Proving the ground-state spin of a seven-site cluster with 13 bonds as the repulsion varies

The seven sites have one orbital each, and the 13 bonds are 1–2–3–4, 6–7, 1–3, 1–4, 1–5, 1–6, 1–7, 2–4, 2–5, 2–6 and 3–5. The Hamiltonian is H = −t Σ hᵢⱼ + U Σ nᵢ↑nᵢ↓, where hᵢⱼ = Σσ (c†ᵢσ cⱼσ + h.c.) hops along a bond. Here t = −1, so energies are in units of |t|.

E(S) is the finite model's lowest energy with four electrons and total spin S. Which spin is lowest at each point of 0.5 ≤ U ≤ 3?

Lower bounds are rounded down, intervals where the spin is proved are rounded inwards, and those that contain a crossing outwards. Percentages come from the printed intervals.

The one-electron levels are −2, −1.544, −1.283, −0.416, 0, 1.200 and 4.044, so four free electrons close a shell below a gap of 0.261. Values on a grid prove nothing in between, but each E is a minimum of functions linear in U, and so is concave. It therefore lies above the chord through any two lower bounds, between their points, and below the straight line ⟨H(U)⟩ of any one trial state, whose slope is that state's number of doubly occupied sites. The lower bounds below come from verified Cholesky factorizations (the numbers of multiplets are 196 for S = 0 and 210 for S = 1; 0.3 s in all), and the lines from the lowest state at each point, rounded upwards.

U | E(0) ≥ | line above E(0) | E(1) ≥ | line above E(1) | other spins ≥
0.5 | −6.7629 | −7.045 + 0.5645U | −6.6399 | −6.8123 + 0.3451U | −5.2439
1.5 | −6.3532 | −6.8026 + 0.2998U | −6.3491 | −6.7122 + 0.2422U | −5.2439
1.6 | −6.3239 | −6.7811 + 0.2859U | −6.3253 | −6.6991 + 0.2338U | −5.2439
2 | −6.2191 | −6.6997 + 0.2404U | −6.2381 | −6.6438 + 0.2029U | −5.2439
3 | −6.0198 | −6.5144 + 0.1649U | −6.0665 | −6.4993 + 0.1444U | −5.2439

The lines above E(1) from U = 2 and 3 meet at U ≈ 2.470, at a height of −6.1426. The nearest rival chord, under E(0), is at −6.1254 there and clears both ends too, so S = 1 on that whole interval. Between U = 1.5 and 1.6, the chord under E(1) minus the line −6.8026 + 0.2998U above E(0) goes from 0.0038 to −0.00238, which gives S = 0 from 1.5 up to 1.561. Between U = 1.6 and 1.5, the chord under E(0) minus the line −6.6991 + 0.2338U above E(1) goes from 0.00112 to −0.0048, which gives S = 1 from 1.6 down to 1.582. The points were chosen one at a time, each near the middle of a long stretch that was still open. Using every interval's chords and the lines from its two ends, they decide this much:

point added | proved | share of the range left open
0.5 and 3 | S = 0 on (0.5, 0.86); S = 1 on (2.7, 3) | 74%
2 | S = 0 on (0.5, 0.91); S = 1 on (1.89, 3) | 39%
1.5 | S = 0 on (0.5, 1.54); S = 1 on (1.67, 3) | 5.2%
1.6 | S = 0 on (0.5, 1.565); S = 1 on (1.582, 3) | 0.68%

The singlet and the triplet cross somewhere in 1.565 ≤ U ≤ 1.582. At U = 1.6 their lines' slopes are 0.2859 and 0.2338, so raising U favours the triplet.